Electrons at fillings 2/9, 4/11 and 4/7 of graphene's N = 1 Landau level, with softened Coulomb repulsion

Spin-polarized electrons on the infinite plane are confined to graphene's N = 1 Landau level, with ν particles per flux quantum. Lengths are in magnetic lengths ℓ, and energies in e²/ℓ. The Coulomb law is softened over a length 0.6. The pair potential is v(r) = 1/√(r² + 0.36), with transform v̂(k) = 2π exp(−0.6k)/k. The level's form factor is F = 1 − (1/4)x, with x = k². We bound ε, the least interaction energy per particle less the uniform mean field, in this projected model.

Bounds are rounded outwards: lower ones and their terms down, and upper ones (the trial states' energies) up. Gaps and percentages come from the printed numbers.

The guiding centres Rⱼ have a structure factor s = ⟨|Σⱼ exp(ik·Rⱼ)|²⟩/N ≥ 0, averaged over angles and without the mean density's peak. Write x = k² and [f] = ∫s f exp(−x/2) dx. A particle has on average aₘ = 2ν − 2(−1)ᵐ + [Lₘ] ≥ 0 partners of relative angular momentum m, with Laguerre's Lₘ(x). The statistics make aₘ = 0 for even m. Pairs of holes can't be negative in number either, so aₘ ≥ 8 − 4/ν for odd m. With U = (1 − (1/4)x)² v̂/(4π), ε = ε₀ + [U]/2, where ε₀ = −½∫U exp(−x/2) dx = −0.31724, rounded down. Since s ≥ 0, any W ≤ U has [W] ≤ [U]. A certificate is a W whose moment the constraints bound from below. Interval arithmetic proves each inequality for all x > 0.

Those are the pair constraints. For three-fermion operators O, ⟨O†O + OO†⟩ ≥ 0 gives matrix conditions on the same unknowns. T2 is for a pair with odd m and a hole with angular momentum j about it, up to some m + j. Its diagonal is aₘ/4 + [ψ] ≥ 1, where ψ = 2(i!/(i + l)!) xˡ Lᵢ⁽ˡ⁾(x)² exp(−x/2), i = min(m, j) and l = |m − j|. T1 is for three particles, up to some total angular momentum, and starts with 3a₁ + a₃ ≥ 16 − 16/(3ν).

ν = 2/9.
W = 0.1724L₀ + 0.0896L₁ + 0.0436L₂ + 0.0177L₃ + 0.006L₄ + 0.0016L₅ = 0.3309 − 0.2619x + 0.1487x²/2 − 0.0577x³/6 + 0.014x⁴/24 − 0.0016x⁵/120 ≤ U

x | 0.5 | 1 | 1.7 | 4 | 6 | 10 | 14.3
U | 0.3542 | 0.1544 | 0.0580 | 0 | 0.0117 | 0.0534 | 0.0907
W | 0.2174 | 0.1343 | 0.0580 | −0.0069 | 0.0112 | 0.0302 | 0.0882

So [W] = 0.2262 − 0.6618ν + 0.0896a₁ + 0.0177a₃ + 0.0016a₅, and ε ≥ −0.31724 + 0.03956 = −0.27768.

ν = 4/11. Use T2 for m = 1 and j = 2, with ψ = x(2 − x)² exp(−x/2). The optimum with pair constraints alone violates it, with a₁/4 + [ψ] = 0.971.
W = 0.09437L₀ + 0.0454425L₁ + 0.01307L₂ + 0.00183L₃ + 0.01065ψ = 0.1547125 − 0.0770725x + 0.01856x²/2 − 0.00183x³/6 + 0.01065ψ ≤ U

x | 0.5 | 1 | 2.6 | 4 | 7 | 10.7 | 15
U | 0.3542 | 0.1544 | 0.0144 | 0 | 0.0217 | 0.0602 | 0.0956
W | 0.1278 | 0.0931 | 0.0144 | −0.0016 | 0.0216 | 0.0598 | 0.0722

So [W] ≥ 0.02090 + 0.03729a₁ + 0.01065(a₁/4 + [ψ] − 1) + 0.00183(3a₁ + a₃ − 4/3), and ε ≥ −0.31724 + 0.01045 = −0.30679.

ν = 4/7.
W = 0.0918L₀ + 0.0413L₁ + 0.0172L₂ + 0.0057L₃ = 0.156 − 0.0928x + 0.0343x²/2 − 0.0057x³/6 ≤ U

x | 0.5 | 1 | 2 | 2.9 | 4 | 6.4 | 10 | 15
U | 0.3542 | 0.1544 | 0.0378 | 0.0080 | 0 | 0.0156 | 0.0534 | 0.0956
W | 0.1138 | 0.0794 | 0.0314 | 0.0079 | −0.0016 | 0.0155 | −0.0070 | −0.5835

So [W] ≥ 0.00791 + 0.0242(a₁ − 1) + 0.0057(3a₁ + a₃ − 20/3), and ε ≥ −0.31724 + 0.00395 = −0.31329.

Upper bounds come from Hartree–Fock states. Uniform occupation gives νε₀, and each density wave adds its direct energy less its exchange.

State | ν = 2/9 | ν = 4/11 | ν = 4/7
uniform occupation | −0.0704 | −0.1153 | −0.1812
stripes | −0.2248 (period 5.1) | −0.2546 (period 4.5) | −0.2767 (period 4.4)
triangular Wigner crystal | −0.2583 | −0.2742 | −0.2867 (of holes)
triangular crystal of 2-particle bubbles | −0.2028 | −0.2561 | −0.2800 (of holes)
triangular crystal of 3-particle bubbles | – | −0.2274 | −0.2662 (of holes)

Optimized lower bounds follow, first from the pair constraints up to a given m, and last with one group of them left out.

Constraints | ν = 2/9 | ν = 4/11 | ν = 4/7 | Time
s ≥ 0 alone | −0.3173 | −0.3173 | −0.3173 | –
m ≤ 1 | −0.3055 | −0.3144 | −0.3167 | 0.04 s
m ≤ 3 | −0.2829 | −0.3093 | −0.3159 | 0.04 s
m ≤ 5 | −0.2776 | −0.3083 | −0.3146 | 0.05 s
m ≤ 7 | −0.2772 | −0.3083 | −0.3146 | 0.07 s
m ≤ 11 | −0.2770 | −0.3073 | −0.3142 | 0.09 s
m ≤ 15 | −0.2768 | −0.3072 | −0.3142 | 0.1 s
m ≤ 19 | −0.2767 | −0.3072 | −0.3141 | 0.1 s
pairs and T1 to 15 | −0.2767 | −0.3063 | −0.3121 | 0.2 s
pairs and T2 to 4 | −0.2767 | −0.3069 | −0.3139 | 0.1 s
pairs and T2 to 10 | −0.2760 | −0.3007 | −0.3068 | 0.6 s
pairs and T1 to 15 and T2 to 16 | −0.2739 | −0.2995 | −0.3061 | 1.4 s
m ≤ 19 without the statistics' zeros | −0.2769 | −0.3089 | −0.3153 | –
m ≤ 19 without aₘ ≥ 0 | −0.3156 | −0.3159 | −0.3141 | –
m ≤ 19 without hole pairs | – | – | −0.3163 | –

With gaps relative to the best trial state's gain over uniform occupation:
At ν = 2/9, −0.2739 ≤ ε ≤ −0.2583 (8.3%); T1 and T2 close 15% of the gap that pairs leave.
At ν = 4/11, −0.2995 ≤ ε ≤ −0.2742 (16%); T1 and T2 close 23% of the gap that pairs leave.
At ν = 4/7, −0.3061 ≤ ε ≤ −0.2867 (18%); T1 and T2 close 29% of the gap that pairs leave.

The first amplitudes at the relaxations' optima are uncertified, and 0 means under 0.0005.

m | 1 | 3 | 5 | 7
pseudopotential Vₘ | 0.421 | 0.284 | 0.222 | 0.188
ν = 2/9: aₘ with pair constraints | 0 | 0 | 0 | 3.39
with T1 and T2 | 0 | 0 | 1.16 | 0.87
in the best trial state | 0.03 | 0.31 | 1.03 | 1.64
ν = 4/11: aₘ with pair constraints | 0 | 1.10 | 4.73 | 0.67
with T1 and T2 | 0 | 2.15 | 2.16 | 1.08
in the best trial state | 0.41 | 1.70 | 2.13 | 1.38
ν = 4/7: aₘ with pair constraints | 1.00 | 3.17 | 3.74 | 1.00
with T1 and T2 | 1.21 | 3.12 | 2.58 | 1.86
in the best trial state | 1.56 | 2.66 | 2.56 | 1.95